Lehmann's and Ritz's bounds from two functions for a well between two plateaus

(a) A particle on the line has H = −d²/dx² + V with V = 20 tanh⁴x + (1/2) tanh²x − 2 tanh x (ħ²/2m = 1). E₀ < E₁ < … are its levels. Enclose E₀ and E₁ with 2 × 2 matrices.
(b) As in (a), with V = 20 tanh⁴x + tanh²x − 2 tanh x.

Bounds, including those on roots, are rounded outwards (lower ones down, upper ones up). Percentage gaps come from the rounded numbers as printed.

(a) Put t = tanh x ∈ (−1, 1), so that t′ = 1 − t² and V = 20t⁴ + t²/2 − 2t, which tends to 45/2 on the left and 37/2 on the right.

Let E₂ mean the edge of the continuum if there is no third level. The Rosen–Morse potential V₀ = 20t² − 2t has levels eₙ = 20 − (4 − n)² − 1/(4 − n)² while 4 − n > 1, and a continuum from 18. Since
  V − V₀ + 24/5 = 20t⁴ − 39t²/2 + 24/5 = 20(t² − 39/80)² + 3/64 ≥ 0
min–max gives E₂ ≥ 63/4 − 24/5 = 219/20 > 43/4.

Put K = H − 43/4, and take χ₁ = φ = e^(x/2) sech³x and χ₂ = tφ. Then Kχ₁ = (20t⁴ − 23t²/2 + t − 8)φ and Kχ₂ = (20t⁵ − 39t³/2 + 2t² − 1)φ. Averaging over the normalized φ², (n + 6)⟨tⁿ⁺¹⟩ = n⟨tⁿ⁻¹⟩ + ⟨tⁿ⟩, so ⟨t⟩ = 1/6, ⟨t²⟩ = 1/6, ⟨t³⟩ = 1/16, ⟨t⁴⟩ = 1/16, ⟨t⁵⟩ = 1/32, ⟨t⁶⟩ = 1/32, ⟨t⁷⟩ = 7/384, ⟨t⁸⟩ = 7/384, ⟨t⁹⟩ = 3/256 and ⟨t¹⁰⟩ = 3/256. Then
  A₁₁ = (χ₁, Kχ₁) = ⟨20t⁴ − 23t²/2 + t − 8⟩ = 5/4 − 23/12 + 1/6 − 8 = −17/2
  A₁₂ = (χ₁, Kχ₂) = ⟨20t⁵ − 39t³/2 + 2t² − 1⟩ = 5/8 − 39/32 + 1/3 − 1 = −121/96
  A₂₂ = (χ₂, Kχ₂) = ⟨20t⁶ − 39t⁴/2 + 2t³ − t⟩ = 5/8 − 39/32 + 1/8 − 1/6 = −61/96
  B₁₁ = (Kχ₁, Kχ₁) = ⟨400t⁸ − 460t⁶ + 40t⁵ − 751t⁴/4 − 23t³ + 185t² − 16t + 64⟩ = 175/24 − 115/8 + 5/4 − 751/64 − 23/16 + 185/6 − 8/3 + 64 = 14047/192
  B₁₂ = (Kχ₁, Kχ₂) = ⟨400t⁹ − 620t⁷ + 60t⁶ + 257t⁵/4 − 125t⁴/2 + 158t³ − 9t²/2 − t + 8⟩ = 75/16 − 1085/96 + 15/8 + 257/128 − 125/32 + 79/8 − 3/4 − 1/6 + 8 = 1321/128
  B₂₂ = (Kχ₂, Kχ₂) = ⟨400t¹⁰ − 780t⁸ + 80t⁷ + 1521t⁶/4 − 118t⁵ + 4t⁴ + 39t³ − 4t² + 1⟩ = 75/16 − 455/32 + 35/24 + 1521/128 − 59/16 + 1/4 + 39/16 − 2/3 + 1 = 1207/384
and the overlaps are S = [[1, 1/6], [1/6, 1/6]]. A is negative definite, with determinant 35135/9216.

Write E = 43/4 − s. Ritz's det(A + sS) = 0 is 256s² − 3008s + 7027 = 0, with roots of at least 8.533 and 3.216. Lehmann's det(B + sA) = 0 is 562160s² − 6958400s + 18204089 = 0, with roots of at most 8.623 and 3.756. The latter is Ritz's method for 1/K on the vectors Kχ, and gives lower bounds on E₀ and E₁, since K has no third negative level.

So 2.127 ≤ E₀ ≤ 2.217 and 6.994 ≤ E₁ ≤ 7.534, gaps of 1.7% and 10% of the numerical spacing. The uncertified numerical values are 2.1756 and 7.4048.

(b) Put t = tanh x ∈ (−1, 1), so that t′ = 1 − t² and V = 20t⁴ + t² − 2t, which tends to 23 on the left and 19 on the right.

The Rosen–Morse potential V₀ = 20t² − 2t has levels eₙ = 20 − (4 − n)² − 1/(4 − n)² while 4 − n > 1, and a continuum from 18. Since
  V − V₀ + 361/80 = 20t⁴ − 19t² + 361/80 = 20(t² − 19/40)² ≥ 0
min–max gives E₂ ≥ 63/4 − 361/80 = 899/80 > 11.

Put K = H − 11, and take χ₁ = φ = e^(x/2) sech³x and χ₂ = tφ. Then Kχ₁ = (20t⁴ − 11t² + t − 33/4)φ and Kχ₂ = (20t⁵ − 19t³ + 2t² − t/4 − 1)φ. Averaging over the normalized φ², (n + 6)⟨tⁿ⁺¹⟩ = n⟨tⁿ⁻¹⟩ + ⟨tⁿ⟩, so ⟨t⟩ = 1/6, ⟨t²⟩ = 1/6, ⟨t³⟩ = 1/16, ⟨t⁴⟩ = 1/16, ⟨t⁵⟩ = 1/32, ⟨t⁶⟩ = 1/32, ⟨t⁷⟩ = 7/384, ⟨t⁸⟩ = 7/384, ⟨t⁹⟩ = 3/256 and ⟨t¹⁰⟩ = 3/256. Then
  A₁₁ = (χ₁, Kχ₁) = ⟨20t⁴ − 11t² + t − 33/4⟩ = 5/4 − 11/6 + 1/6 − 33/4 = −26/3
  A₁₂ = (χ₁, Kχ₂) = ⟨20t⁵ − 19t³ + 2t² − t/4 − 1⟩ = 5/8 − 19/16 + 1/3 − 1/24 − 1 = −61/48
  A₂₂ = (χ₂, Kχ₂) = ⟨20t⁶ − 19t⁴ + 2t³ − t²/4 − t⟩ = 5/8 − 19/16 + 1/8 − 1/24 − 1/6 = −31/48
  B₁₁ = (Kχ₁, Kχ₁) = ⟨400t⁸ − 440t⁶ + 40t⁵ − 209t⁴ − 22t³ + 365t²/2 − 33t/2 + 1089/16⟩ = 175/24 − 55/4 + 5/4 − 209/16 − 11/8 + 365/12 − 11/4 + 1089/16 = 913/12
  B₁₂ = (Kχ₁, Kχ₂) = ⟨400t⁹ − 600t⁷ + 60t⁶ + 39t⁵ − 61t⁴ + 323t³/2 − 23t²/4 + 17t/16 + 33/4⟩ = 75/16 − 175/16 + 15/8 + 39/32 − 61/16 + 323/32 − 23/24 + 17/96 + 33/4 = 339/32
  B₂₂ = (Kχ₂, Kχ₂) = ⟨400t¹⁰ − 760t⁸ + 80t⁷ + 351t⁶ − 116t⁵ + 27t⁴/2 + 37t³ − 63t²/16 + t/2 + 1⟩ = 75/16 − 665/48 + 35/24 + 351/32 − 29/8 + 27/32 + 37/16 − 21/32 + 1/12 + 1 = 103/32
and the overlaps are S = [[1, 1/6], [1/6, 1/6]]. A is negative definite, with determinant 9175/2304.

Write E = 11 − s. Ritz's det(A + sS) = 0 is 64s² − 768s + 1835 = 0, with roots of at least 8.707 and 3.292. Lehmann's det(B + sA) = 0 is 36700s² − 461788s + 1222647 = 0, with roots of at most 8.795 and 3.789.

So 2.205 ≤ E₀ ≤ 2.293 and 7.211 ≤ E₁ ≤ 7.708, gaps of 1.7% and 9.3% of the numerical spacing. The uncertified numerical values are 2.2508 and 7.5817.